Lower bounds from smaller clusters, for charges (+2, −1, +2, −2) of masses (5, 5, 3, 1)

Four point charges move in continuous three-dimensional space, with H = Σ pᵢ²/2mᵢ + Σᵢ<ⱼ qᵢqⱼ/rᵢⱼ and ħ = 1. Particles 1 to 4 have charges +2, −1, +2, −2 and masses 5, 5, 3, 1. E is the bottom of the spectrum, at zero total momentum. Labels such as 12 name groups of particles. Bound E by splitting H.

Bounds are rounded outwards (lower ones down, upper ones up). Gaps, and percentages of them, come from the printed numbers.

If H is split into pieces, E is at least the sum of their ground energies. An attraction −g/r with kinetic energy νk²/2, where the momentum k is conjugate to the separation, has the ground energy −g²/(2ν). An isolated pair has ν = 1/mᵢ + 1/mⱼ:
attracting pairs | g | ν | energy alone
12 | 2 | 0.4 | −5
14 | 4 | 1.2 | −20/3
23 | 2 | 8/15 | −3.75
34 | 4 | 4/3 | −6

Drop the repulsions (13, 24) and divide each particle's kinetic energy equally among its attractions. Rounded down, the pairs get ν₁₂ = 0.2; ν₁₄ = 0.6; ν₂₃ = 4/15; ν₃₄ = 2/3, so E ≥ −½[4/0.2 + 16/0.6 + 4/(4/15) + 16/(2/3)] ≥ −42.834. Better, particle 1 gives 0.77 to 12 and 0.23 to 14; 2 gives 0.67 to 12 and 0.33 to 23; 3 gives 0.67 to 23 and 0.33 to 34; 4 gives 0.53 to 14 and 0.47 to 34. Then ν₁₂ = 0.288; ν₁₄ = 0.576; ν₂₃ = 0.2893; ν₃₄ = 0.58, and E ≥ −½[4/0.288 + 16/0.576 + 4/0.2893 + 16/0.58] ≥ −41.540.

At zero total momentum p₁ can be eliminated, and any combination Σcₙpₙ with cⱼ − cᵢ = 1 (and c₁ = 0) is conjugate to the separation of i and j. A semidefinite program picks
k₁₂ = p₂ + 0.567p₃ + 0.354p₄, ν₁₂ = 0.316
k₁₄ = 0.199p₂ + 0.357p₃ + p₄, ν₁₄ = 0.844
k₂₃ = −0.326p₂ + 0.674p₃ + 0.21p₄, ν₂₃ = 0.365
k₃₄ = −0.108p₂ − 0.421p₃ + 0.579p₄, ν₃₄ = 0.89
To three decimals, Σνk² is 0.399p₂² + 0.533p₃² + 1.198p₄² + 0.399p₂·p₃ + 0.398p₂·p₄ + 0.399p₃·p₄, and twice the kinetic energy is 0.4p₂² + 0.533p₃² + 1.2p₄² + 0.4p₂·p₃ + 0.4p₂·p₄ + 0.4p₃·p₄. Unrounded, the latter minus the former is positive semidefinite. So E ≥ −½[4/0.316 + 16/0.844 + 4/0.365 + 16/0.89] ≥ −30.277.

A triple can also keep part of a repulsion. Each takes a positive part of the kinetic form, which fixes its three ν (rounded here, with their shares of the isolated values; the rest of each is spent in triples that lack that pair). Its energy is at least inf (hφ)/φ for its Hamiltonian h and any φ > 0 (Barta). Here log φ is a polynomial of 255 terms in compactified distances, and Bernstein expansions verify the infimum. With optimized shares:
124: potential −0.94/r₁₂ − 1.28/r₁₄ + 1.2/r₂₄, with ν₁₂ = 0.1857 (46%), ν₁₄ = 0.3158 (26%), ν₂₄ = 0.0609 (5.1%). Its pair 14 alone would have −2.594, and the triple is above −2.6152.
123: potential −1.06/r₁₂ − 1.32/r₂₃ + 1.32/r₁₃, with ν₁₂ = 0.2066 (52%), ν₂₃ = 0.3047 (57%), ν₁₃ = 0.0544 (10%). Its pair 23 alone would have −2.859, and the triple is above −2.8790.
234: potential −0.68/r₂₃ − 0.92/r₃₄ + 0.8/r₂₄, with ν₂₃ = 0.1910 (36%), ν₃₄ = 0.2859 (21%), ν₂₄ = 0.0266 (2.2%). Its pair 34 alone would have −1.480, and the triple is above −1.5220.
134: potential −2.72/r₁₄ − 3.08/r₃₄ + 2.68/r₁₃, with ν₁₄ = 0.8594 (72%), ν₃₄ = 1.0065 (75%), ν₁₃ = 0.0602 (11%). Its pair 34 alone would have −4.713, and the triple is above −5.4579.
So E ≥ −2.6152 − 2.8790 − 1.5220 − 5.4579 ≥ −12.475.

From above, 200 correlated Gaussians give E ≤ −11.185, in ball arithmetic. Relative to that energy:
pieces | E ≥ | gap | seconds
pairs, equal shares | −42.834 | 283% | –
pairs, tuned shares | −41.540 | 271% | –
pairs, mixed momenta | −30.277 | 171% | 0.03
triples | −12.475 | 12% | 84
Thus −12.475 ≤ E ≤ −11.185, from the row for triples. Triples close 93% of the gap that pairs leave.

The rest is uncertified. The triples' own trial energies add up to −12.410, so up to about 5.0% of their gap comes from bounding them, and the rest from the splitting. With the repulsions dropped, the best triples would give about −29.2. In the Gaussian state the repulsion is 5.56 (13) and 3.18 (24), or 46% of the pairs' gap of 19.092. Each triple's mean in that state exceeds its bound. The last column is the loss, relative to |E|, of the best splitting without that triple and its copies.
triple | mean | excess, over all copies | loss without it
124 | −2.2845 | 0.3307 | 13%
123 | −2.6869 | 0.1921 | 13%
234 | −1.1599 | 0.3621 | 7.2%
134 | −5.0540 | 0.4039 | 56%

The relaxations' optimal ⟨1/r⟩, beside the Gaussian state's:
pairs | coupling | pairs' optimum | triples' optimum | Gaussians
12 | −2 | 6.33 | 3.8 | 4.24
13 | +4 | dropped | 1.5 | 1.39
14 | −4 | 4.74 | 2.6 | 2.04
23 | −2 | 5.48 | 2.8 | 1.88
24 | +2 | dropped | 1.4 | 1.59
34 | −4 | 4.49 | 2.5 | 2.67